Torsional levels of chloro(dichlorofluoromethyl)silane

Let φ be the F–C–Si–Cl dihedral angle of chloro(dichlorofluoromethyl)silane (SMILES FC(Cl)(Cl)[SiH2]Cl). In cm⁻¹, on 2π-periodic functions,

H = −(d/dφ)F(d/dφ) + V, F = 0.333 − 0.007 cos φ − 0.021 cos 2φ,
V = 719 − 99 cos φ + 38 cos 2φ + 654 cos 3φ − 6 cos 4φ + 2 cos 5φ.

V was fitted to MP2/def2-TZVP energies along a relaxed scan (rms error 9 cm⁻¹), and F to the inverse reduced moment of inertia; the rounded numbers define H. Let E₀ < E₁ < … be the levels whose states are even in φ. Bound the ground level E₀ and the spacings above it, and find what they prove about the shape of chloro(dichlorofluoromethyl)silane. All claims are about this model, not about experiment.

Bounds, including derived ones, the tabulated min U and any figure marked "at least" or "at most", are rounded outwards (lower ones down, upper ones up). Percentages come from the printed numbers.

Between 0° and 180°, V peaks at 0° (1308.0) and 122° (1408.3). The well at 60° has V = 0.495 and V″ = 5938.07, so its harmonic quantum is √(2·0.339944·5938.07) = 63.539 and its harmonic ground level 32.265. The well at 180° has V = 194.000 and V″ = 5781.00, so its harmonic quantum is √(2·0.319000·5781.00) = 60.731 and its harmonic ground level 224.366.

For any S(φ), Barta's inequality with exp S gives E₀ ≥ min U, where U = V − (FS′)′ − FS′². A cosine series S makes U a polynomial in cos φ, whose minimum is checked by Sturm's theorem.

S = 35.5 cos φ − 17.5 cos 2φ gives U ≈ 294.2 + 333.6 cos φ + 243.9 cos 2φ + 222.1 cos 3φ + 197.2 cos 4φ + 12.9 cos 5φ − 6.4 cos 6φ, with the minima 18.3 at 60° and 22.1 at 140°.

S = −1.907 cos φ + 1.072 cos 2φ − 10.6 cos 3φ gives a U with the minima 31.652 at 56°, 31.651 at 65° and 216 at 168°.

S = 30.445 cos φ − 19.2356 cos 2φ − 2.47 cos 3φ − 2.0658 cos 4φ gives a U with the minima 31.788 at 56°, 31.788 at 64° and 31.972 at 155°.

cosines in S | best min U found | distance to the upper bound 32.062202, relative to the zero-point energy 31.6 | time
1 | 0.4 | 100% | 70 ms
2 | 18.2 | 44% | 100 ms
3 | 31.65 | 1.3% | 200 ms
4 | 31.78 | 0.89% | 300 ms
6 | 32.0522 | 0.032% | 500 ms
8 | 32.06154 | 0.0021% | 600 ms

Excited levels need another argument. Keep cos mφ for m ≤ M. Within the omitted waves H ≥ 0.305m², and only the first 5 of them couple back, so a finite matrix bounds every level from below. That floor passes E₄ only from m ≈ √(224.2/0.305) = 27.1. The upper ends are Ritz values, and the results after this table use M = 60. Rows that would repeat the one above are left out.

M | E₀ | E₄ | time
10 | [−139, 57] | [68, 580] | 10 ms
20 | [−45, 34] | [112, 275] | 20 ms
30 | [32.040, 32.067] | [164, 225] | 30 ms
40 | [32.062197, 32.062205] | [224.202987, 224.203015] | 40 ms
50 | [32.062201, 32.062202] | [224.203009, 224.203010] | 50 ms

In this table Barta's bound with 4 cosines is passed at M = 30. The lowest harmonic level, 32.265, is too high by at least 0.20.

With E₁ in [94.8248, 94.8249], the spacing E₁ − E₀ is 62.762 to 62.763. The same truncation works in the other sector, where the bounds are subtracted before rounding. Among sin mφ, the lowest level is at most 4×10⁻⁹ above E₀. E₀ is about 1275.9 below the lowest peak, at 0°.

Which levels belong to the well at 180°? A Ritz vector's residual, over the certified distance to the neighbouring levels, bounds the error in any probability (Davis–Kahan), here by 9×10⁻⁵. The weights from 122° to 180°, with its symmetric images, are:

level | energy | weight
E₀ | [32.062201, 32.062202] | ≤ 0.001
E₁ | [94.8248, 94.8249] | ≤ 0.001
E₂ | [156.7991, 156.7992] | ≤ 0.001
E₃ | [217.9709, 217.9710] | ≤ 0.001
E₄ | [224.203009, 224.203010] | ≥ 0.999

So E₄ is the first of these levels to lie mostly in that range, and it is below the well's rim, 1408.3. That conformer of chloro(dichlorofluoromethyl)silane is 192.14 to 192.15 cm⁻¹ above the ground level. Against the well at 60°, the minima alone would say 193.51, and the harmonic levels 192.10.

Gaps and ratios use the printed bounds unless stated. Intermediate decimals and uncertified values are each rounded from full precision, but the harmonic levels and the differences between wells use the printed ones.